The order of the low levels of He₂H³⁺ (isosceles triangle with apex angle 90°, R = 1.25 bohr)

Two electrons move in the continuum around fixed nuclei: He(1) and He(2) are each a distance R from H, at an angle of 90°, where R = 1.25. In atomic units Ĥ = h₁ + h₂ + 1/r₁₂, with h = −∇²/2 − 2/r_He(1) − 1/r_H − 2/r_He(2). Energies omit the nuclear repulsion, 2·2/1.25 + 4/1.7678 ≈ 5.463. The point group is C2v, with He(1) at (0, 0.88, −0.18), H at (0, 0, 0.71) and He(2) at (0, −0.88, −0.18). Levels are numbered 1¹A₁, 2¹A₁, … in each sector. How much of their order can be proved?

Bounds are rounded outwards (lower ones down, upper ones up). Gaps come from the printed numbers.

The states of h below −0.62 are counted by the eigenvalues above 1 of its Birman–Schwinger kernel. Expanding that in 1950 Sturmians, with a bound on the rest, shows that eigenvalue number 30 is at most 0.959, so there are only 29: 12×a₁ + 7×b₂ + 7×b₁ + 3×a₂. Gaussian orbitals |i⟩ approximate those, and 6×a₁ + 3×b₂ + a₂ + 2×b₁ more allow for correlation. Bounds on their residuals prove h ≥ Σ eᵢ|i⟩⟨i| − 0.62(1 − P), where P projects on all 41. These are the main ones used below, with their radius about the centre of charge, their mean inverse distance from each kind of centre (which shows where they sit) and their e:

orbital | √⟨r²⟩ | ⟨1/r_He(1)⟩ | ⟨1/r_H⟩ | e
1a₁ | 1.01 | 1.26 | 1.04 | −4.315
1b₂ | 1.21 | 1.41 | 0.78 | −3.568
2a₁ | 1.42 | 0.78 | 1.26 | −2.459
1b₁ | 1.65 | 0.67 | 0.69 | −2.106
3a₁ | 2.1 | 0.67 | 0.65 | −1.741
4a₁ | 2.2 | 0.64 | 0.51 | −1.659
2b₂ | 2.3 | 0.57 | 0.57 | −1.463
1a₂ | 2.3 | 0.54 | 0.49 | −1.379
3b₂ | 2.7 | 0.52 | 0.42 | −1.369

Without repulsion a configuration has its bare energy, the sum of its e. A state with an electron outside P is only known to lie above −4.315 − 0.62 = −4.935, a ceiling on every bound from these orbitals. Bazley's projection restores part of the repulsion: by Cauchy–Schwarz, 1/r₁₂ is at least the operator that is (Q r₁₂ Q)⁻¹ on a set Q of configurations and 0 elsewhere, so that replacement lowers every level. Here Q holds all 1681 products, and the true Ĥ in the same space gives upper bounds (12 s). Each gap is relative to the level's distance below the one-electron ion at −4.311.

level | leading configuration (uncertified) | its bare energy | lower | upper | gap
1¹A₁ | (1a₁)² 95% | −4.315 − 4.315 = −8.630 | −7.759 | −7.723 | 1.1%
1³B₂ | 1a₁ 1b₂ over 99% | −4.315 − 3.568 = −7.883 | −7.286 | −7.272 | 0.47%
1¹B₂ | 1a₁ 1b₂ 95% | −4.315 − 3.568 = −7.883 | −6.783 | −6.700 | 3.5%
2¹A₁ | (1b₂)² 77% | −3.568 − 3.568 = −7.136 | −6.294 | −6.241 | 2.7%
1³A₁ | 1a₁ 2a₁ 98% | −4.315 − 2.459 = −6.774 | −6.154 | −6.140 | 0.77%
3¹A₁ | 1a₁ 2a₁ 79% | −4.315 − 2.459 = −6.774 | −5.968 | −5.919 | 3.0%
1³B₁ | 1a₁ 1b₁ 97% | −4.315 − 2.106 = −6.421 | −5.849 | −5.836 | 0.85%
1¹B₁ | 1a₁ 1b₁ 94% | −4.315 − 2.106 = −6.421 | −5.763 | −5.736 | 1.9%
2³A₁ | 1a₁ 3a₁ 67% | −4.315 − 1.741 = −6.056 | −5.574 | −5.562 | 0.96%
4¹A₁ | 1a₁ 3a₁ 50% | −4.315 − 1.741 = −6.056 | −5.518 | −5.494 | 2.0%
3³A₁ | 1a₁ 4a₁ 67% | −4.315 − 1.659 = −5.974 | −5.453 | −5.435 | 1.6%
2³B₂ | 1b₂ 2a₁ 89% | −3.568 − 2.459 = −6.027 | −5.433 | −5.418 | 1.4%
2¹B₂ | 1b₂ 2a₁ 55% | −3.568 − 2.459 = −6.027 | −5.427 | −5.413 | 1.3%
5¹A₁ | 1a₁ 4a₁ 46% | −4.315 − 1.659 = −5.974 | −5.376 | −5.332 | 4.3%
3³B₂ | 1a₁ 2b₂ 56% | −4.315 − 1.463 = −5.778 | −5.331 | −5.317 | 1.4%
3¹B₂ | 1a₁ 3b₂ 72% | −4.315 − 1.369 = −5.684 | −5.290 | −5.265 | 2.6%
1¹A₂ | 1a₁ 1a₂ 74% | −4.315 − 1.379 = −5.694 | −5.276 | −5.260 | 1.7%
1³A₂ | 1a₁ 1a₂ 84% | −4.315 − 1.379 = −5.694 | −5.258 | −5.240 | 1.9%
4³B₂ | 1a₁ 3b₂ 60% | −4.315 − 1.369 = −5.684 | −5.255 | −5.239 | 1.7%
4¹B₂ | 1a₁ 2b₂ 37% | −4.315 − 1.463 = −5.778 | −5.192 | −5.153 | 4.6%

The same calculation puts every other level at −5.148 or above, so exactly 11·1 + 9·3 = 38 states lie lower, counting each level's spin and spatial degeneracy. The proved order is 1¹A₁ < 1³B₂ < 1¹B₂ < 2¹A₁ < 1³A₁ < 3¹A₁ < 1³B₁ < 1¹B₁ < 2³A₁ < 4¹A₁ < 3³A₁ < {2³B₂, 2¹B₂} < 5¹A₁ < 3³B₂ < {3¹B₂, 1¹A₂} < {1³A₂, 4³B₂} < 4¹B₂, with overlapping enclosures in braces. Repulsion puts 3³A₁ below 2¹B₂, although 1a₁ 4a₁ starts 0.053 above 1b₂ 2a₁.

Separate Temple–Lehmann bounds with correlated Gaussians narrow 1¹A₁ to [−7.7258366, −7.7258244], 1³B₂ to [−7.27313689, −7.27313161], 1¹B₂ to [−6.7087803, −6.7087622], 2¹A₁ to [−6.24639, −6.24616] and 3¹A₁ to [−5.92579, −5.92516].

Where one configuration makes up at least half of both a triplet and a singlet of the same symmetry, the best of these enclosures test Hund's rule. The means are those of the pure configuration in each spin:

configuration | levels | ⟨r₁₂⟩ | ⟨1/r₁₂⟩ | singlet − triplet | lower level
1a₁ 1b₂ | 1³B₂, 1¹B₂ | 1.81, 1.04 | 0.617, 1.30 | [0.56435131, 0.56437469] | triplet
1a₁ 2a₁ | 1³A₁, 3¹A₁ | 1.76, 1.48 | 0.653, 0.899 | [0.21421, 0.22884] | triplet
1a₁ 1b₁ | 1³B₁, 1¹B₁ | 1.91, 1.69 | 0.609, 0.757 | [0.073, 0.113] | triplet
1a₁ 3a₁ | 2³A₁, 4¹A₁ | 2.14, 2.06 | 0.565, 0.708 | [0.044, 0.080] | triplet
1b₂ 2a₁ | 2³B₂, 2¹B₂ | 1.81, 1.70 | 0.637, 0.773 | [−0.009, 0.020] | undecided
1a₁ 1a₂ | 1³A₂, 1¹A₂ | 2.36, 2.34 | 0.503, 0.545 | [−0.036, −0.002] | singlet
1a₁ 3b₂ | 4³B₂, 3¹B₂ | 2.71, 2.69 | 0.442, 0.494 | [−0.051, −0.010] | singlet